Temple's bound with a proved gap for a 15-site piece of the square lattice in the Hubbard model

The sites, with one orbital each, lie on a square grid:

 1   2   3       4   5   6   7
 8   9  10  11  12  13
                14  15

The 18 nearest-neighbour bonds are 1–2–3, 4–5–6–7, 8–9–10–11–12–13, 14–15, 1–8, 2–9, 3–10, 4–12, 5–13, 12–14 and 13–15. The Hamiltonian is H = −t Σ hᵢⱼ + U Σ nᵢ↑nᵢ↓, where hᵢⱼ = Σσ (c†ᵢσ cⱼσ + h.c.) hops along a bond. Here t = 1 and U = 3, so energies are in units of t.

With three electrons and total spin 1/2, this finite lattice model has 1,120 multiplets, with energies E₀ ≤ E₁ ≤ …. We bound E₀ from both sides, using only products of the Hamiltonian with vectors.

Bounds are rounded outwards: lower ones (including Temple's ρ) down, and upper ones (the mean energies) up. Differences and percentages come from the printed numbers.

Temple's inequality says that a state with mean energy m and variance σ² gives E₀ ≥ m − σ²/(ρ − m), provided that m < ρ ≤ E₁. It follows from ⟨(H − E₀)(H − ρ)⟩ ≥ 0. A Ritz value for E₁ is an upper bound, so it can't serve as ρ. But the repulsion is positive, so no level Eⱼ falls as U grows, and at U = 0 all are known. The one-electron levels are ±2.6360, ±2.4353, ±1.5231, ±1.2632, ±0.8164, ±0.6211, ±0.3911 and 0. Listing their occupations from the lowest up, the free doublets begin:

level | occupations | energy
E₀ | 21 | −7.7073
E₁ | 12 | −7.5066
E₂ | 201 | −6.7951
E₃–E₄ | 111 | −6.5944
E₅ | 2001 | −6.5352

The free E₁ gives ρ = −7.507, but at U = 3 the best trial state has m = −7.377252, which is above it. So start from E₂ ≥ −6.796 and raise U in steps, with the start and the steps planned from the numerical low spectrum up to the final U. Eⱼ ≥ x means that at most j levels lie below x, so finding i of them in a window under x leaves at most j − i below the window, there and at all larger U. Residuals verify each value to 10⁻⁴ (<0.01 s in all, without the planning).

U | known | eigenvalues found below that | conclusion
3 | E₂ ≥ −6.796 | −7.1711 | E₁ ≥ −7.172

So ρ = −7.172 is valid at U = 3. The trial states are Lanczos vectors grown from the free ground doublet, which has Σ⟨nᵢ↑nᵢ↓⟩ = 0.0015 + 0.0080 + 0.0034 + 2×0.0104 + 0.0142 + 0.0006 + 0.00001 + 0.0017 + 0.0108 + 2×0.0057 + 0.0578 + 0.0325 + 0.0073 ≈ 0.1700, and so m ≈ −7.7073 + 3×0.1700. The tridiagonal matrix begins with −7.20, 1.03, −0.79, −1.71, −2.08 on its diagonal and 1.13, 2.63, 2.49, 2.19 beside it. Lehmann's bound is Temple's for the vector of the same Krylov space that makes it highest. Widths are shares of the 0.180 that m gains in all.

Lanczos steps | m ≥ E₀ | σ² | ρ − m | Temple | width | Lehmann | width
0 | −7.1974 | 1.27 | 0.0254 | −57.2 | 27779% | −57.2 | 27779%
1 | −7.348 | 0.123 | 0.176 | −8.05 | 390% | −7.99 | 357%
2 | −7.3701 | 0.0228 | 0.1981 | −7.49 | 67% | −7.466 | 53%
3 | −7.375 | 0.00518 | 0.203 | −7.401 | 14% | −7.395 | 11%
4 | −7.3763 | 0.00231 | 0.2043 | −7.388 | 6.5% | −7.3834 | 3.9%
6 | −7.37698 | 0.000476 | 0.20498 | −7.3794 | 1.3% | −7.3783 | 0.73%
8 | −7.3771206 | 0.000121 | 0.2051206 | −7.37772 | 0.33% | −7.37740 | 0.16%
10 | −7.3771654 | 0.0000892 | 0.2051654 | −7.37761 | 0.25% | −7.37728 | 0.064%
12 | −7.377218 | 0.000104 | 0.205218 | −7.37773 | 0.28% | −7.377259 | 0.023%
15 | −7.377252 | 0.0000087 | 0.205252 | −7.377295 | 0.024% | −7.377257 | 0.0028%

Taking E₀ ≈ −7.377252, after two steps the upper bound is off by 0.0072 and Temple's by 0.11. The inequality allows the admixed states to sit at ρ, 0.205 above E₀, while their typical excitation energy σ²/(m − E₀) is 0.0228/0.0072 ≈ 3.2. Temple's last bound is −7.377295, and Lehmann's best gives −7.377257 ≤ E₀ ≤ −7.377252. This doublet is nondegenerate, with the next at least 0.205252 higher.